Smearing bounds for a quantum plasma of three species

Point charges Z fill space on a rigid background of charge density −3/(4πr_s³), with Coulomb forces, in Hartree units. We bound the ground-state energy per particle, ε, at r_s = 0.08, 0.15, 1 and 5.

Species | Fixed share | Z | Mass | Statistics
A | 0.1 | 1 | 1 | Fermi, one flavour
B | 0.2 | 2 | 3 | Bose
C | 0.7 | 5 | 4 | Bose

Bounds are rounded outwards (lower ones down, upper ones up), and each species' trial energy is rounded up. Gaps come from the printed numbers.

Following Lieb and Narnhofer, smear each charge over a radius R, with a share Q(y) of it within yR. By Newton's theorem that lowers the repulsion, and with the self-energies Z²α/R added the electrostatic energy is positive. Here α = (1 + ∫₀¹Q²/y² dy)/2. The background costs ZβR²/(2r_s³) more, with β = ∫₀¹y² dQ. The best R = r_s∛(Zα/β) bounds the potential energy by −cZ^(5/3)/r_s, where c = (3/2)∛(α²β).

(a) The density ∝ y²(1 + 4y)(1 − y³) has Q = (72/107)y⁵ + (240/107)y⁶ − (45/107)y⁸ − (160/107)y⁹, so Q²/y² = (5184/11449)y⁸ + (34560/11449)y⁹ + (57600/11449)y¹⁰ − (6480/11449)y¹¹ − (44640/11449)y¹² − (76800/11449)y¹³ + (2025/11449)y¹⁴ + (14400/11449)y¹⁵ + (25600/11449)y¹⁶. Then 2α = 1 + 576/11449 + 3456/11449 + 57600/125939 − 540/11449 − 44640/148837 − 38400/80143 + 135/11449 + 900/11449 + 25600/194633 = 234812232/194827633, and β = 360/749 + 180/107 − 36/107 − 1440/1177 = 4968/8239. So ∛(α/β) = 0.9998 and c ≤ 0.9042.

(b) The density ∝ y³(1 + 5y)(1 − y) has Q = (28/19)y⁶ + (96/19)y⁷ − (105/19)y⁸, so Q²/y² = (784/361)y¹⁰ + (5376/361)y¹¹ + (3336/361)y¹² − (20160/361)y¹³ + (11025/361)y¹⁴. Then 2α = 1 + 784/3971 + 448/361 + 3336/4693 − 1440/361 + 735/361 = 61760/51623, and β = 21/19 + 224/57 − 84/19 = 35/57. So ∛(α/β) = 0.9913 and c ≤ 0.9052.

(c) The density ∝ y³(1 + 5y²)(1 − y²)² has Q = (20/7)y⁶ + (45/7)y⁸ − (108/7)y¹⁰ + (50/7)y¹², so Q²/y² = (400/49)y¹⁰ + (1800/49)y¹² − (2295/49)y¹⁴ − (7720/49)y¹⁶ + (16164/49)y¹⁸ − (10800/49)y²⁰ + (2500/49)y²². Then 2α = 1 + 400/539 + 1800/637 − 153/49 − 7720/833 + 16164/931 − 3600/343 + 2500/1127 = 459975168/364385021, and β = 15/7 + 36/7 − 90/7 + 300/49 = 27/49. So ∛(α/β) = 1.046 and c ≤ 0.9049.

The uniform ball has α = β = 3/5 and c = 9/10, the best of these. Here ⟨Z^(5/3)⟩ = 0.1 + 0.2 × 3.1748 + 0.7 × 14.620 = 10.969, which one radius for all would raise to ∛(⟨Z²⟩²⟨Z⟩) = ∛(18.4² × 4) = 11.064. Ideal Fermi seas bound the kinetic energy by (0.1 × 0.14996)/r_s² = 0.014996/r_s². From above, fermions take the best of a Fermi sea and a polarized determinant of Gaussians on a bcc lattice while bosons take a Bogoliubov state or a bcc crystal of Gaussians. The species are either mixed but independent, or apart in neutral domains, and the table has each one's energy per particle.

r_s | 0.08 | 0.15 | 1 | 5
ε ≥, uniform balls of one radius | −122.2 | −65.72 | −9.943 | −1.991
ε ≥, (a) | −121.7 | −65.46 | −9.904 | −1.984
ε ≥, (b) | −121.8 | −65.53 | −9.915 | −1.986
ε ≥, (c) | −121.8 | −65.51 | −9.911 | −1.985
ε ≥, uniform balls with R ∝ ∛Z | −121.1 | −65.15 | −9.858 | −1.974
A mixed | 21.4 (sea) | 5.54 (sea) | −0.018 (sea) | −0.031 (crystal)
B mixed | −5.9 (Bogoliubov) | −3.28 (Bogoliubov) | −0.933 (crystal) | −0.229 (crystal)
C mixed | −87.4 (crystal) | −56.42 (crystal) | −10.958 (crystal) | −2.365 (crystal)
ε ≤, mixed | −60.2 | −39.59 | −7.859 | −1.704
A apart | 266.9 (sea) | 74.11 (sea) | 1.177 (sea) | −0.045 (sea)
B apart | −11.9 (Bogoliubov) | −6.72 (Bogoliubov) | −1.623 (crystal) | −0.458 (crystal)
C apart | −89.6 (crystal) | −58.41 (crystal) | −11.419 (crystal) | −2.469 (crystal)
ε ≤, apart | −38.4 | −34.82 | −8.200 | −1.824
best gap/(0.9⟨Z^(5/3)⟩/r_s) | 49% | 39% | 17% | 7.6%